Both bounds from the moments of r₁₂: masses 3 and 1 with the repulsion e^(−r/2)/(6r)

In the 3D continuum, two particles around a fixed centre have, in scaled units,
H = p₁²/6 + p₂²/2 − 1/r₁ − 1/r₂ + V, with V = e^(−r₁₂/2)/(6r₁₂).
Bound the lowest energy E.

Final and intermediate bounds are rounded outwards (lower ones down, upper ones up), with their terms rounded in the safe direction and Δ down. Gaps come from the printed bounds.

1. The bare state. Without V the ground state is φ = exp(−3r₁ − r₂), at −2, and the next level is 3/8 higher. That alone gives E ≥ −2. Convolving the two clouds gives u = r₁₂ the density −(81u/64 − 81u²/16)e^(−2u) + (81u/64 + 27u²/16)e^(−6u), so
⟨u⟩ = 205/128, ⟨u²⟩ = 10/3, ⟨u³⟩ = 9851/1152, ⟨u⁴⟩ = 235/9;
⟨ue^(u/2)⟩ = 77250/14641, ⟨u²e^(u/2)⟩ ≈ 14.516346, ⟨u³e^(u/2)⟩ ≈ 49.346684, ⟨u⁴e^(u/2)⟩ ≈ 200.01347, ⟨u⁵e^(u/2)⟩ ≈ 942.23836;
⟨e^(−u/2)/u⟩ = 9099/16900, ⟨e^(−u/2)⟩ ≈ 0.48774511, ⟨ue^(−u/2)⟩ ≈ 0.63048918, ⟨u²e^(−u/2)⟩ ≈ 1.0575046, ⟨u³e^(−u/2)⟩ ≈ 2.1825829.

2. Lower bounds. For any f(u), write ⟨f⟩φ as fφ plus a part orthogonal to φ. A state's overlap with the first is limited by its ⟨V⟩, and with the second by its excitation energy, through Cauchy–Schwarz. So E ≥ −2 + Δ whenever 0 < Δ < 3/8 and ⟨f⟩²/Δ ≥ ⟨f²/V⟩ + Var f/(3/8 − Δ).
f = 1 is Bazley's choice: ⟨1/V⟩ ≤ 31.658 allows Δ = 0.03158, so E ≥ −1.96842.
f = 1 − 0.23u: f² = 1 − 0.46u + 0.0529u², ⟨f⟩ ≥ 0.63164, ⟨f²/V⟩ ≤ 7.2552 and Var f ≤ 0.04065. As 0.63164²/0.05404 ≥ 7.2552 + 0.04065/(3/8 − 0.05404), E ≥ −1.94596.
f = 1 − 0.43u + 0.043u²: f² = 1 − 0.86u + 0.2709u² − 0.03698u³ + 0.001849u⁴, ⟨f⟩ ≥ 0.45466, ⟨f²/V⟩ ≤ 3.0357 and Var f ≤ 0.05100. As 0.45466²/0.06459 ≥ 3.0357 + 0.05100/(3/8 − 0.06459), E ≥ −1.93541.

3. Upper bounds. The trial state g(u)φ lies ⟨(2/3)g′² + Vg²⟩/⟨g²⟩ above −2.
g = 1: E ≤ −2 + 0.089734 ≤ −1.91026.
g = 1 + 0.1u: g² = 1 + 0.2u + 0.01u² and g′² = 0.01, so E ≤ −2 + (0.006667 + 0.10705)/1.3536 ≤ −1.91598.
A quadratic term would gain less than 0.0002 (uncertified).

Result: −1.93541 ≤ E ≤ −1.91598. Relative to the trial energy's rise above step 1, 0.08402, the gaps are 62.4% (constant f), 35.7% (linear f) and 23.1% (quadratic f).

Second case. Two particles around a fixed centre have, in scaled units,
H = p₁²/6 + p₂²/2 − 1/r₁ − 1/r₂ + V, with V = e^(−r₁₂/2)/(10r₁₂).

1. The bare state. As in the last case.

2. Lower bounds. Now E ≥ −2 + Δ whenever 0 < Δ < 3/8 and ⟨f⟩²/Δ ≥ ⟨f²/V⟩ + Var f/(3/8 − Δ).
f = 1 is Bazley's choice: ⟨1/V⟩ ≤ 52.763 allows Δ = 0.01895, so E ≥ −1.98105.
f = 1 − 0.23u: f² = 1 − 0.46u + 0.0529u², ⟨f⟩ ≥ 0.63164, ⟨f²/V⟩ ≤ 12.092 and Var f ≤ 0.04065. As 0.63164²/0.03267 ≥ 12.092 + 0.04065/(3/8 − 0.03267), E ≥ −1.96733.
f = 1 − 0.44u + 0.045u²: f² = 1 − 0.88u + 0.2836u² − 0.0396u³ + 0.002025u⁴, ⟨f⟩ ≥ 0.44531, ⟨f²/V⟩ ≤ 4.8412 and Var f ≤ 0.05191. As 0.44531²/0.03969 ≥ 4.8412 + 0.05191/(3/8 − 0.03969), E ≥ −1.96031.

3. Upper bounds. The trial state g(u)φ lies ⟨(2/3)g′² + Vg²⟩/⟨g²⟩ above −2.
g = 1: E ≤ −2 + 0.053841 ≤ −1.94615.
g = 1 + 0.06u: g² = 1 + 0.12u + 0.0036u² and g′² = 0.0036, so E ≤ −2 + (0.0024 + 0.059921)/1.2041 ≤ −1.94824.
A quadratic term would gain less than 0.00009 (uncertified).

Result: −1.96031 ≤ E ≤ −1.94824. Relative to the trial energy's rise above step 1, 0.05176, the gaps are 63.4% (constant f), 36.9% (linear f) and 23.3% (quadratic f).

Third case. Two particles around a fixed centre have, in scaled units,
H = p₁²/6 + p₂²/2 − 1/r₁ − 1/r₂ + V, with V = e^(−r₁₂/2)/(20r₁₂).

1. The bare state. As in the last case.

2. Lower bounds. Now E ≥ −2 + Δ whenever 0 < Δ < 3/8 and ⟨f⟩²/Δ ≥ ⟨f²/V⟩ + Var f/(3/8 − Δ).
f = 1 is Bazley's choice: ⟨1/V⟩ ≤ 105.53 allows Δ = 0.00947, so E ≥ −1.99053.
f = 1 − 0.23u: f² = 1 − 0.46u + 0.0529u², ⟨f⟩ ≥ 0.63164, ⟨f²/V⟩ ≤ 24.184 and Var f ≤ 0.04065. As 0.63164²/0.01642 ≥ 24.184 + 0.04065/(3/8 − 0.01642), E ≥ −1.98358.
f = 1 − 0.44u + 0.045u²: f² = 1 − 0.88u + 0.2836u² − 0.0396u³ + 0.002025u⁴, ⟨f⟩ ≥ 0.44531, ⟨f²/V⟩ ≤ 9.6823 and Var f ≤ 0.05191. As 0.44531²/0.02017 ≥ 9.6823 + 0.05191/(3/8 − 0.02017), E ≥ −1.97983.

3. Upper bounds. The trial state g(u)φ lies ⟨(2/3)g′² + Vg²⟩/⟨g²⟩ above −2.
g = 1: E ≤ −2 + 0.026921 ≤ −1.97307.
g = 1 + 0.03u: g² = 1 + 0.06u + 0.0009u² and g′² = 0.0009, so E ≤ −2 + (0.0006 + 0.028412)/1.0990 ≤ −1.97360.
A quadratic term would gain less than 0.00005 (uncertified).

Result: −1.97983 ≤ E ≤ −1.97360. Relative to the trial energy's rise above step 1, 0.0264, the gaps are 64.1% (constant f), 37.8% (linear f) and 23.6% (quadratic f).